Local energies for hard-core bosons on a graph of six sites and twelve bonds

The bonds ⟨ij⟩ are 1–2, 1–3, 1–4, 2–3, 2–4, 2–5, 3–4, 3–5, 3–6, 4–5, 4–6, 5–6. N bosons, at most one to a site, have H = Σ [V nᵢnⱼ − t(bᵢ†bⱼ + bⱼ†bᵢ)]. Enclose the lowest eigenvalue E₀ for
  (a) N = 3; t = 2 on 1–2, 1–3, 1–4, 3–6, 4–6, 5–6 and 1 elsewhere; V = −2 on 2–5, 3–4, 6 on 2–3, 2–4, 3–5, 4–5 and 8 elsewhere
  (b) N = 3; t = 1 on 1–2, 2–5, 5–6, 2 on 2–3, 2–4, 3–5, 4–5 and 3 elsewhere; V = 3 on 1–2, 5–6, −2 on 2–5, 3–4 and 2 elsewhere
  (c) N = 3; t = 1; V = −1

Bounds are rounded outwards (lower ones down, upper ones up). Percentages come from the rounded numbers as printed.

(a) No off-diagonal element is positive, so by Perron–Frobenius some ground state is nonnegative and has every symmetry. Up to the site permutations (3 4) and (1 6)(2 5), the amplitudes (with their weights) are ψ₁ on 111000 (4), ψ₂ on 110010 (2), ψ₃ on 110001 (2), ψ₄ on 101100 (2), ψ₅ on 101010 (4), ψ₆ on 101001 (2), ψ₇ on 011100 (2), ψ₈ on 011010 (2). The weight w counts the configurations that share an amplitude. H is symmetric for the squared norm Σ wψ², and ⟨H⟩ = Σ wψ(Hψ)/Σ wψ². On the amplitudes, H acts as
  (Hψ)₁ = 21ψ₁ − ψ₂ − 2ψ₃ − ψ₄ − ψ₅ − 2ψ₇
  (Hψ)₂ = −2ψ₁ + 6ψ₂ − 2ψ₃ − 2ψ₅ − 4ψ₈
  (Hψ)₃ = −4ψ₁ − 2ψ₂ + 7ψ₃ − 4ψ₅ − 2ψ₆
  (Hψ)₄ = −2ψ₁ + 14ψ₄ − 2ψ₅ − 4ψ₆ − 2ψ₇
  (Hψ)₅ = −ψ₁ − ψ₂ − 2ψ₃ − ψ₄ + 13ψ₅ − 2ψ₆ − 2ψ₇ − 2ψ₈
  (Hψ)₆ = −2ψ₃ − 4ψ₄ − 4ψ₅ + 15ψ₆
  (Hψ)₇ = −4ψ₁ − 2ψ₄ − 4ψ₅ + 9ψ₇ − 2ψ₈
  (Hψ)₈ = −4ψ₂ − 4ψ₅ − 2ψ₇ + 9ψ₈
The row sums are 14, −4, −5, 4, 2, 5, −3, −1, so E₀ ≥ −5 (Gershgorin).

For any positive ψ, the lowest level is a weighted average of the entry-by-entry ratios Hψ/ψ, as the overlap of ψ with that nonnegative ground state shows. So the least ratio is a lower bound (Barta), while ⟨H⟩ is an upper bound. ψ = (2, 6, 5, 2, 3, 2, 4, 5) gives Hψ = (13, −4, −1, 2, −3, 0, 2, 1), with ratios of about 6.5, −0.67, −0.2, 1, −1, 0, 0.5, 0.2. The least gives E₀ ≥ −1, and ⟨H⟩ = (104 − 48 − 10 + 8 − 36 + 16 + 10)/(16 + 72 + 50 + 8 + 36 + 8 + 32 + 50) = 11/68 ≤ 0.1618.

ψ = (3, 14, 11, 4, 7, 5, 8, 11) gives Hψ = (0, −2, −1, 0, 0, 9, 2, −1), with ratios of about 0, −0.14, −0.09, 0, 0, 1.8, 0.25, −0.09. The least gives E₀ ≥ −1/7 ≥ −0.1429, and ⟨H⟩ = (−56 − 22 + 90 + 32 − 22)/(36 + 392 + 242 + 32 + 196 + 50 + 128 + 242) = 11/659 ≤ 0.0167.

Hence −0.1429 ≤ E₀ ≤ 0.0167, a gap of 2.7% of the trial energy's depth below the best unsymmetrized configuration (at 6). Numerically (uncertified) E₀ ≈ 0.0047, so the lower bound has 92% of the slack.

(b) Now
  (Hψ)₁ = 4ψ₁ − 2ψ₂ − 3ψ₃ − 2ψ₄ − ψ₅ − 3ψ₇
  (Hψ)₂ = −4ψ₁ + ψ₂ − ψ₃ − 4ψ₅ − 6ψ₈
  (Hψ)₃ = −6ψ₁ − ψ₂ + 2ψ₃ − 6ψ₅ − 4ψ₆
  (Hψ)₄ = −4ψ₁ + 2ψ₄ − 4ψ₅ − 6ψ₆ − ψ₇
  (Hψ)₅ = −ψ₁ − 2ψ₂ − 3ψ₃ − 2ψ₄ + ψ₅ − ψ₆ − 3ψ₇ − ψ₈
  (Hψ)₆ = −4ψ₃ − 6ψ₄ − 2ψ₅ + ψ₆
  (Hψ)₇ = −6ψ₁ − ψ₄ − 6ψ₅ + ψ₇ − 4ψ₈
  (Hψ)₈ = −6ψ₂ − 2ψ₅ − 4ψ₇ − ψ₈
The row sums are −7, −14, −15, −13, −12, −11, −16, −13, so E₀ ≥ −16.

ψ = (4, 6, 6, 5, 5, 5, 6, 6) gives Hψ = (−47, −72, −68, −62, −68, −59, −77, −76), with ratios of about −11.75, −12, −11.33, −12.4, −13.6, −11.8, −12.83, −12.67. The least gives E₀ ≥ −68/5 = −13.6, and ⟨H⟩ = (−752 − 864 − 816 − 620 − 1360 − 590 − 924 − 912)/(64 + 72 + 72 + 50 + 100 + 50 + 72 + 72) = −3419/276 ≤ −12.3876.

ψ = (9, 14, 13, 12, 13, 11, 15, 15) gives Hψ = (−113, −177, −164, −145, −158, −139, −189, −185), with ratios of about −12.56, −12.64, −12.62, −12.08, −12.15, −12.64, −12.6, −12.33. The least gives E₀ ≥ −177/14 ≥ −12.6429, and ⟨H⟩ = (−4068 − 4956 − 4264 − 3480 − 8216 − 3058 − 5670 − 5550)/(324 + 392 + 338 + 288 + 676 + 242 + 450 + 450) ≤ −12.4246.

Hence −12.6429 ≤ E₀ ≤ −12.4246, a gap of 1.6% of the trial energy's depth below the best unsymmetrized configuration (at 1). Numerically E₀ ≈ −12.4274, so the lower bound has 99% of the slack.

(c) Now
  (Hψ)₁ = −4ψ₁ − ψ₂ − ψ₃ − ψ₄ − ψ₅ − ψ₇
  (Hψ)₂ = −2ψ₁ − 2ψ₂ − ψ₃ − 2ψ₅ − 2ψ₈
  (Hψ)₃ = −2ψ₁ − ψ₂ − 2ψ₃ − 2ψ₅ − 2ψ₆
  (Hψ)₄ = −2ψ₁ − 3ψ₄ − 2ψ₅ − 2ψ₆ − ψ₇
  (Hψ)₅ = −ψ₁ − ψ₂ − ψ₃ − ψ₄ − 3ψ₅ − ψ₆ − ψ₇ − ψ₈
  (Hψ)₆ = −2ψ₃ − 2ψ₄ − 2ψ₅ − 3ψ₆
  (Hψ)₇ = −2ψ₁ − ψ₄ − 2ψ₅ − 4ψ₇ − 2ψ₈
  (Hψ)₈ = −2ψ₂ − 2ψ₅ − 2ψ₇ − 4ψ₈
The row sums are −9, −9, −9, −10, −10, −9, −11, −10, so E₀ ≥ −11.

ψ = (4, 4, 4, 5, 5, 4, 6, 5) gives Hψ = (−40, −40, −38, −47, −47, −40, −57, −50), with ratios −10, −10, −9.5, −9.4, −9.4, −10, −9.5, −10. The least gives E₀ ≥ −10, and ⟨H⟩ = (−640 − 320 − 304 − 470 − 940 − 320 − 684 − 500)/(64 + 32 + 32 + 50 + 100 + 32 + 72 + 50) = −2089/216 ≤ −9.6712.

ψ = (13, 13, 13, 15, 15, 13, 18, 16) gives Hψ = (−126, −127, −121, −145, −146, −125, −175, −156), with ratios of about −9.69, −9.77, −9.31, −9.67, −9.73, −9.62, −9.72, −9.75. The least gives E₀ ≥ −127/13 ≥ −9.7693, and ⟨H⟩ = (−6552 − 3302 − 3146 − 4350 − 8760 − 3250 − 6300 − 4992)/(676 + 338 + 338 + 450 + 900 + 338 + 648 + 512) ≤ −9.6790.

Hence −9.7693 ≤ E₀ ≤ −9.6790, a gap of 1.4% of the trial energy's depth below the best unsymmetrized configuration (at −3). Numerically E₀ ≈ −9.6812, so the lower bound has 98% of the slack.